Slicing a valley into transverse oscillators

(a) A particle in two dimensions has H = −∇² + V with V = x⁴ + 4x³ + 4(y − x²/4)² (ħ²/2m = 1). E₀ is its lowest energy. Bound E₀ from below by solving for y at fixed x, and from above by a trial state.
(b) As in (a), with V = 2x⁴ + 4x³ + 4(y − x²/4)².
(c) As in (a), with V = 3x⁴ + 4x³ + 4(y − x²/4)².

Bounds are rounded outwards (lower ones down, upper ones up). Gaps and percentages come from the rounded numbers as printed.

(a) At fixed x the y oscillator has energy at least 2. So E₀ is at least the lowest level of a particle on the line, for which now V = x⁴ + 4x³ + 2. For real W(x), integrating ‖ψ′ + Wψ‖² by parts gives H = A†A + U, with A = d/dx + W and U = V + W′ − W². As A†A ≥ 0, E₀ ≥ inf U, and a number lies under U if the difference can be written with no negative term.

With W = ax², U = (1 − a²)x⁴ + 4x³ + 2ax + 2, and inf U is largest near a = −0.0370. For W = −x²/10,
  W′ = −x/5 and W² = x⁴/100
  U = 99x⁴/100 + 4x³ − x/5 + 2
  U + 51/2 = 99x⁴/100 + 4x³ − x/5 + 55/2 = (x + 3)²[(99/100)(x − 97/99)² + 3859/4950] + (x + 86/25)² + 241/2500 ≥ 0
so E₀ ≥ −51/2 = −25.5.

With W = bx² + a, U = (1 − b²)x⁴ + 4x³ − 2abx² + 2bx + 2 − a², and inf U is largest near a = 4.86 and b = −0.565. For W = 29/6 − 7x²/12,
  W′ = −7x/6 and W² = 49x⁴/144 − 203x²/36 + 841/36
  U = 95x⁴/144 + 4x³ + 203x²/36 − 7x/6 − 769/36
  U + 22 = 95x⁴/144 + 4x³ + 203x²/36 − 7x/6 + 23/36 = (95/144)(x² + 288x/95 − 2/5)² + (59/570)(x + 247/118)² + 113/1416 ≥ 0
so E₀ ≥ −22.

With W = kx² + bx + a, U = (1 − k²)x⁴ + (4 − 2bk)x³ − (2ak + b²)x² + (2k − 2ab)x − a² + b + 2, and inf U is largest near a = 3.81, b = −1.51 and k = −0.950. For W = −15x²/16 − 3x/2 + 59/16,
  W′ = −15x/8 − 3/2 and W² = 225x⁴/256 + 45x³/16 − 597x²/128 − 177x/16 + 3481/256
  U = 31x⁴/256 + 19x³/16 + 597x²/128 + 147x/16 − 3353/256
  U + 21 = (x + 3)²[(31/256)(x + 59/31)² + 455/1984] + (9/64)(x + 11/3)² ≥ 0
so E₀ ≥ −21.

Upper bound, in the plane. Under ψ², let x and y − κx²/4 be independent Gaussians with variances α and β, and means x₀ and 0. The Gaussian has ⟨H⟩ = 1/(4α) + 1/(4β) + κ²(x₀² + α)/(16β) + x₀⁴ + 4x₀³ + 6x₀²α + 12x₀α + 3α² + 4β + (1 − κ)²(x₀⁴/4 + 3x₀²α/2 + 3α²/4), and α = 1/8, β = 1/2, κ = 1 and x₀ = −17/6 give E₀ ≤ 2 + 1/2 + 587/576 − 128141/5184 + 2 = −49765/2592 < −19.19.

So −21.00 ≤ E₀ ≤ −19.19, a gap of 27% of the zero-point energy (6.81). Numerically (uncertified) E₀ ≈ −20.189. On the same scale the lower bounds −25.50, −22.00 and −21.00 miss it by 78%, 27% and 12%, and the upper by 15%. The problem on the line has its level near −20.856, so slicing causes 82% of the best lower bound's miss.

(b) At fixed x the y oscillator has energy at least 2. So E₀ is at least the lowest level of a particle on the line, for which now V = 2x⁴ + 4x³ + 2.

With W = ax², U = (2 − a²)x⁴ + 4x³ + 2ax + 2, and inf U is largest near a = −0.280. For W = −x²/3,
  W′ = −2x/3 and W² = x⁴/9
  U = 17x⁴/9 + 4x³ − 2x/3 + 2
  U + 1 = 17x⁴/9 + 4x³ − 2x/3 + 3 = (17/9)(x² + 18x/17 − 3/4)² + (73/102)(x + 119/73)² + 125/3504 ≥ 0
so E₀ ≥ −1.

With W = bx² + a, U = (2 − b²)x⁴ + 4x³ − 2abx² + 2bx + 2 − a², and inf U is largest near a = 1.14 and b = −0.710. For W = 7/6 − 2x²/3,
  W′ = −4x/3 and W² = 4x⁴/9 − 14x²/9 + 49/36
  U = 14x⁴/9 + 4x³ + 14x²/9 − 4x/3 + 23/36
  U − 9/20 = 14x⁴/9 + 4x³ + 14x²/9 − 4x/3 + 17/90 = (14/9)(x² + 9x/7 − 1/3)² + 4x²/189 + 13/810 ≥ 0
so E₀ ≥ 9/20 = 0.45.

Upper bound, in the plane. The Gaussian has ⟨H⟩ = 1/(4α) + 1/(4β) + κ²(x₀² + α)/(16β) + 2x₀⁴ + 4x₀³ + 12x₀²α + 12x₀α + 6α² + 4β + (1 − κ)²(x₀⁴/4 + 3x₀²α/2 + 3α²/4), and α = 1/4, β = 1/4, κ = 3/4 and x₀ = −1 give E₀ ≤ 1 + 1 + 45/256 − 13/8 + 1 + 43/1024 = 1631/1024 < 1.60.

So 0.45 ≤ E₀ ≤ 1.60, a gap of 25% of the zero-point energy (4.68). Numerically (uncertified) E₀ ≈ 1.308. On the same scale the lower bounds −1.00 and 0.45 miss it by 49% and 18%, and the upper by 6.2%. The problem on the line has its level near 1.144, so slicing causes 19% of the best lower bound's miss.

(c) At fixed x the y oscillator has energy at least 2. So E₀ is at least the lowest level of a particle on the line, for which now V = 3x⁴ + 4x³ + 2.

With W = ax², U = (3 − a²)x⁴ + 4x³ + 2ax + 2, and inf U is largest near a = −0.549. For W = −x²/2,
  W′ = −x and W² = x⁴/4
  U = 11x⁴/4 + 4x³ − x + 2
  U − 7/4 = 11x⁴/4 + 4x³ − x + 1/4 = (x + 1)²[(9/4)(x − 1/3)² + x²/2] ≥ 0
so E₀ ≥ 7/4 = 1.75.

Upper bound, in the plane. The Gaussian has ⟨H⟩ = 1/(4α) + 1/(4β) + κ²(x₀² + α)/(16β) + 3x₀⁴ + 4x₀³ + 18x₀²α + 12x₀α + 9α² + 4β + (1 − κ)²(x₀⁴/4 + 3x₀²α/2 + 3α²/4), and α = 1/4, β = 1/4, κ = 1/2 and x₀ = −1/2 give E₀ ≤ 1 + 1 + 1/32 − 1/8 + 1 + 5/128 = 377/128 < 2.95.

So 1.75 ≤ E₀ ≤ 2.95, a gap of 31% of the zero-point energy (3.84). Numerically (uncertified) E₀ ≈ 2.839. On the same scale the lower bound misses it by 28%, and the upper by 2.9%. The problem on the line has its level near 2.786, so slicing causes 4.9% of the best lower bound's miss.